Entropy of the five-colouring problem on a two-dimensional net with coordination 3 and 5

The infinite net has sites A, B, C and D in each cell (x,y). The bonds are A–B, A–D, A–D(0,−1), B–C, B–D, C–D, C–D(1,0) and their translates, where a bare letter means cell 0. Each site has one of the colours a, b, c, d, e, and δᵢⱼ is 1 for equal colours and 0 otherwise. The Boltzmann weight has a factor (1 − δᵢⱼ) for each bond. Z sums these weights on a box of N sites with free boundaries. Bound p = lim (ln Z)/N, the entropy per site.

Bounds are rounded outwards (lower ones down, upper ones up). Gaps and percentages come from the printed numbers.

Give the states a, b, c, d, e independent probabilities (1/3, 1/3, 0, 1/3, 0) on A and C; (0, 0, 1, 0, 0) on B; (0, 0, 0, 0, 1) on D, which breaks no exclusion. No state has an entropy above p, so p ≥ 0.5493.

Order the sites by y, then x, then letter, and write the weight as a product of one factor W per site, which depends on that site and on a few earlier ones, its shield. Summing over the last site turns its W into a number R(shield), and so on backwards, so each site multiplies Z by between min R and max R. Moving a positive factor from some sites in one W to their translates in another leaves p unchanged, and can make R more even. Each site is numbered 0, and its shield 1, 2, … is the first k of its list, but always includes those before the semicolon, with which it interacts.
A: D(0,−1); C(−1,0), D(1,−1), D(2,−1), D(−1,0), D(3,−1), D(−2,0)
B: A; C(−1,0), D(1,−1), D(2,−1), D(−1,0), D(3,−1), D(−2,0)
C: B; A, C(−1,0), D(1,−1), D(2,−1), D(−1,0), D(3,−1)
D: C, B, A, C(−1,0); D(−1,0), D(−2,0), D(1,−1)
Shield states are listed up to permuting the colours. States that break an exclusion within the shield cannot occur, and are left out.

With nothing moved, only the sites that interact with site 0 matter.
A: W = (1 − δ₀₁), and R = 4 always.
B: W = (1 − δ₀₁), and R = 4 always.
C: W = (1 − δ₀₁), and R = 4 always.
D: With the exclusion already obeyed on 1–2 and 2–3, W = (1 − δ₀₁)(1 − δ₀₂)(1 − δ₀₃)(1 − δ₀₄), so R(abaa) = R(abab) = 3, R(abcd) = 1, and otherwise R = 2.
Hence 4 × 4 × 4 × 1 ≤ e^(4p) ≤ 4 × 4 × 4 × 3, and 1.039 ≤ p ≤ 1.315.

At k = 2, move factors from 1,3 of D to 0,2 of C.
A: W = (1 − δ₀₁), and R = 4 always.
B: W = (1 − δ₀₁), and R = 4 always.
C: With the exclusion already obeyed on 1–2, W = (1 − δ₀₁) · (3/2)^δ₀₂, and R = 3/2 + 3 = 9/2 always.
D: With the exclusion already obeyed on 1–2 and 2–3, W = (1 − δ₀₁)(1 − δ₀₂)(1 − δ₀₃)(1 − δ₀₄) · (2/3)^δ₁₃, so R(abac) = 2×2/3 = 4/3, R(abcd) = 1, and otherwise R = 2.
Hence 4 × 4 × 9/2 × 1 ≤ e^(4p) ≤ 4 × 4 × 9/2 × 2, and 1.069 ≤ p ≤ 1.243.

At k = 3, move factors from 1,2 of B to 0,2 of A; 1,3 of C to 0,2 of B; 3,4 of D to 0,2 of A; 2,4 of D to 0,2 of B; 1,3 of D to 0,2 of C and 1,4 of D to 0,3 of C.
A: W = (1 − δ₀₁) · (5/6)^δ₀₂ · (7/5)^δ₀₂, so R(aaa) = R(aab) = 4, R(aba) = R(abb) = R(abc) = 7/6 + 3 = 25/6.
B: W = (1 − δ₀₁) · (6/5)^δ₁₂ · (9/10)^δ₀₂ · 2^δ₀₂, and R = 4×6/5 = 24/5 always.
C: With the exclusion already obeyed on 1–2, W = (1 − δ₀₁) · (10/9)^δ₁₃ · (7/5)^(δ₀₂ + δ₀₃), so R(aba) = 14/9 + 3×10/9 = 44/9, R(abb) = 49/25 + 3 = 124/25, R(abc) = 2×7/5 + 2 = 24/5.
D: With the exclusion already obeyed on 1–2 and 2–3, W = (1 − δ₀₁)(1 − δ₀₂)(1 − δ₀₃)(1 − δ₀₄) · (5/7)^(δ₁₃ + δ₁₄ + δ₃₄) · (1/2)^δ₂₄, so R(abaa) = 3×125/343 = 375/343, R(abab) = 3×5/14 = 15/14, R(abac) = R(abca) = R(abcc) = 2×5/7 = 10/7, R(abcb) = R(abcd) = 2×1/2 = 1.
Hence 4 × 24/5 × 24/5 × 1 ≤ e^(4p) ≤ 25/6 × 24/5 × 124/25 × 10/7, and 1.130 ≤ p ≤ 1.239.

Next, arbitrary moved factors are optimized for each side separately, the lower one by a local search. The upper bound is then the Markov entropy decomposition, which replaces the entropy per site by that of a site given its shield. Gaps are relative to Δ ≈ 1.19, the midpoint of the best bounds.
k | shield states | p ≥ | p ≤ | gap/Δ | time
1 | 10 | 1.039 | 1.315 | 23% | 0.2 s
2 | 12 | 1.127 | 1.243 | 9.7% | 0.2 s
3 | 20 | 1.171 | 1.191 | 1.7% | 0.2 s
4 | 47 | 1.1857 | 1.1875 | 0.15% | 0.4 s
5 | 131 | 1.18649 | 1.18691 | 0.035% | 3 s
6 | 499 | 1.18663 | 1.18678 | 0.013% | 0.3 s
7 | 2,199 | 1.186694 | 1.186723 | 0.0024% | 4 s

The Bethe approximation, 1.2189, lies 2.7% of Δ above the best upper bound. At k = 6, the upper bound is 1.315 with nothing moved, no better with one-site factors, 1.2107 with pairs, 1.19378 with triples, 1.18680 with four-site factors and 1.18678 with all.